Two equal rooms joined by two doors

The hard box 0 < x < 28, 0 < y < 12 has a thin hard wall at x = 14, open for 0 < y < 9 and 10 < y < 11. Bound the lowest levels of the continuum −∇².

Bounds, including those on the lowest level's shift, are rounded outwards (lower ones down, upper ones up). Gaps and the shift come from the printed numbers.

Without the wall, the first levels are 29π²/3528 = 0.08113 and 85π²/7056 = 0.118894. With the doors shut, the first is 85π²/7056 = 0.118894. At energy E, the mode sin qy with q = mπ/12 has κ = √(q² − E), and with unit value at the wall and zero at both ends, its slope drops there by D = 2κ coth 14κ.

Weinstein's method lowers the levels by relaxing ψ = 0 on the wall to the single condition ∫gψ dy = 0. Take g = 12 on (9, 9.25), 4 on (9.25, 9.75), 5 on (9.75, 10) and 3 on (11, 11.25), so that G = ∫g sin qy dy = [12 cos(9q) − 8 cos(37q/4) + cos(39q/4) − 5 cos(10q) + 3 cos(11q) − 3 cos(45q/4)]/q. At E = 0.0904:

m | κ | D | G | G²/D ≤
1 | 0.14785i | −0.1612 | 4.097 | −104.1
2 | 0.428667 | 0.8573 | −6.370 | 47.4
3 | 0.7256 | 1.451 | 5.868 | 23.8
4 | 1.003 | 2.006 | −2.961 | 4.4
5 | 1.274 | 2.548 | −0.878 | 0.4
6 | 1.542 | 3.084 | 3.813 | 4.8
7 | 1.808 | 3.616 | −4.544 | 5.8
8 | 2.0727 | 4.145 | 2.899 | 2.1
9 | 2.337 | 4.674 | 0.145 | 0.1
10 | 2.6007 | 5.201 | −3.016 | 1.8

The later terms add at most 13.0, for a total of at most −0.5. A negative total means that the constraint removes the one level below E, so λ₁ ≥ 0.0904. From above, let ψ solve −∇²ψ = Eψ in each room. Across the doors it is piecewise linear, with 0 at the ends and 2 at 4.5, 1 at 8.5 and 0 at 10.5. Its transform is F = [25/36 sin(9q/2) + 7/4 sin(17q/2) − 2 sin(9q)]/q². At E = 0.0923:

m | κ | D | F | F²D ≤
1 | 0.15415i | −0.2052 | 8.984 | −16.56
2 | 0.42645 | 0.8529 | 2.921 | 7.28
3 | 0.7243 | 1.449 | −1.638 | 3.89
4 | 1.002 | 2.004 | 0.165 | 0.06
5 | 1.2733 | 2.547 | −0.342 | 0.30
6 | 1.541 | 3.082 | −0.110 | 0.04
7 | 1.807 | 3.614 | 0.680 | 1.68
8 | 2.072 | 4.144 | −0.346 | 0.50
9 | 2.3365 | 4.673 | −0.079 | 0.03
10 | 2.6003 | 5.201 | 0.154 | 0.13

The later terms add at most 2.59, for a total of at most −0.06. This has the sign of ∫|∇ψ|² − Eψ², so λ₁ ≤ 0.0923. With several functions of each kind the sums become matrices, whose negative eigenvalues count the levels. The first row below starts afresh, with a constant g on each piece of wall and a single hat function in each door, and later rows subdivide these, most finely near the wall's tips. Levels that the first row already fixes to within 0.05% are left out.

functions g, ψ | λ₁ | λ₃ | λ₅ | λ₁'s gap/shift | time
2, 2 | 0.0900 to 0.0959 | 0.1903 to 0.1967 | 0.307 to 0.321 | 21% | 0.2 s
7, 6 | 0.0905 to 0.0920 | 0.1908 to 0.1929 | 0.3075 to 0.3147 | 5.3% | 0.2 s
14, 14 | 0.09065 to 0.09089 | 0.1910 to 0.1914 | 0.3077 to 0.3086 | 0.85% | 0.2 s
31, 32 | 0.090697 to 0.090723 | 0.1910 to 0.1912 | 0.3078 to 0.3080 | 0.092% | 0.4 s

The shift of λ₁ from the shut room is 0.02817 to 0.02820, and the table divides by the first. This shift is also the splitting from the lowest odd state, since that ignores the doors.